The electron repulsion of cis-diazene from density matrices under an energy cap

cis-Diazene, HNNH, is a chain H–N–N–H with dihedral angle τ (0° is cis), with its middle bond along z, lying in the yz plane when planar. It has N–H = 1.05 Å, N–N = 1.23 Å, ∠HNN = 113° and τ = 0°. Ĥ is the Coulomb Hamiltonian of 8 electrons (8 more are frozen) in 8 orbitals: 3a₁² 4a₁² 1b₁² 3b₂² of Hartree–Fock (RHF) in cc-pVDZ, and the 4 virtual combinations closest to the STO-3G space. Its rounded integrals define a finite-basis problem, not the continuum one. Energies are in mEh, with totals counted from E(RHF) = −109.997 Eh. The Fock levels are 3a₁ −748 (70% on N), 4a₁ −570 (100% on N), 1b₁ −517 (100% on N), 3b₂ −399 (80% on N), 1a₂ 214 (100% on N), 5a₁ 457 (61% on H), 4b₂ 636 (52% on H) and 5b₂ 841 (99% on N). Percentages are uncertified weights of orbitals on sets of like atoms and, below, of vectors in excitations i → a of the RHF determinant (only the largest are listed).

ψ is the lowest of 480 ¹A₁ states (in C₂v), and A is the electron repulsion, Σ1/r_ij over pairs of the 8 active electrons (in Eh). Operators are projected on these states. Enclose ⟨A⟩ in ψ by semidefinite programs over the 334 elements of the one- and two-electron density matrices, given the electron number N, the spin S and an upper bound U on the energy. Bounds are rounded outwards. Widths are taken from the printed bounds; other table entries, intermediate steps and diagnostics use unrounded values.

On the ¹A₁ states, verified factorizations give A₋ = 10.66 ≤ A ≤ A₊ = 16.78. Every state has ⟨O†O⟩ ≥ 0 for O ~ aa (D), a†a† (Q) and a†a (G), and ⟨O†O + OO†⟩ ≥ 0 for aaa (T1) and a†aa (T2). For O ~ a†a that keep its spin and spatial symmetry, the eigenstate ψ also obeys 6 Brillouin equations ⟨[Ĥ, O]⟩ = 0 (B) and, being the lowest, stability, ⟨[O†, [Ĥ, O]]⟩ ≥ 0 (St). So ⟨A⟩ lies between the extremes of A over all density matrices that pass these tests and have ⟨Ĥ⟩ ≤ U; no gap is needed. With U = −90.16, from full CI, verified dual solutions give these intervals, whose widths are in units of 0.167, the distance from RHF's 12.646 to the uncertified true 12.479:
conditions | largest block | seconds | energy ≥ | ⟨A⟩ | width
D and occupations ≤ 2 | 14 | 0.36 | −2669 | [7.35, 13.38] | 36
DQ | 14 | 0.42 | −999 | [9.29, 13.12] | 23
DQG | 20 | 1.0 | −105 | [12.22, 12.68] | 2.8
DQG + B | 20 | 0.93 | −105 | [12.36, 12.53] | 1.0
DQG + T1 + T2 | 144 | 26 | −90.59 | [12.438, 12.518] | 0.48
DQG + T1 + T2 + B | 144 | 26 | −90.59 | [12.465, 12.491] | 0.16

B removes 63% of the DQG width. It cannot raise the energy bound, since the relaxed set is closed under orbital rotations. T1 and T2 take the distance from that bound to U from 14.84 to 0.43, for which a square-root law predicts a width of 0.46×√(0.43/14.84) ≈ 0.078; it is 0.08. Keeping occupations between 0 and 2, DQG + B gives [12.33, 12.54] without D, [12.33, 12.55] without Q and [9.29, 12.74] without G.

On states of this N and S, with the squares O†O sorted by O's spin, the DQG certificates read, with rounded multipliers, A − 12.22 ⪰ 0.00775(U − Ĥ) + squares, whose mean in ψ includes 66% from singlet G, 15% from triplet G and 9.5% from singlet D; and 12.68 − A ⪰ 0.00833(U − Ĥ) + squares, whose mean in ψ includes 63% from singlet G, 17% from triplet G and 8.6% from singlet D. DQG's extreme one-electron density matrices (uncertified) differ most in:
element | at the minimum | in ψ | at the maximum
3b₂–4b₂ | 0.164 | 0.044 | −0.055
3a₁–5a₁ | −0.096 | 0.005 | 0.117
3b₂–5b₂ | −0.004 | 0.017 | 0.040
3b₂ | 1.947 | 1.979 | 1.973
The minimum has |⟨[Ĥ, O]⟩| = 260 for the rotation of 3a₁ into 5a₁, and a violated doublet T2 condition, led by a†(1a₂) a(3b₂) a(4b₂). The maximum has |⟨[Ĥ, O]⟩| = 250 for the rotation of 3a₁ into 5a₁, and a violated doublet T2 condition, led by a†(3b₂) a(3b₂) a(1a₂).

Looser caps give these intervals, beside the extremes over genuine states under the same cap:
cap U | all ¹A₁ states (uncertified) | DQG | DQG + B | DQG + B + St
none | – | [10.64, 16.84] | [11.04, 16.49] | [11.40, 14.20]
0 (RHF) | [11.93, 13.07] | [11.86, 13.09] | [12.22, 12.71] | [12.22, 12.71]
−86.2 (CISD) | [12.36, 12.60] | [12.19, 12.72] | [12.35, 12.54] | [12.35, 12.54]
−90.16 (full CI) | [12.4749, 12.4839] | [12.22, 12.68] | [12.36, 12.53] | [12.36, 12.53]

Under the RHF and CISD caps, DQG + B gives a narrower interval than perfect knowledge of which density matrices belong to states would. With no cap, B and St leave 45% of DQG's interval, and B alone 88%. The RHF value, 12.64602, is first excluded by DQG + B, and DQG + T1 + T2 + B proves that correlation in this space lowers ⟨A⟩ by 0.155 to 0.182 Eh.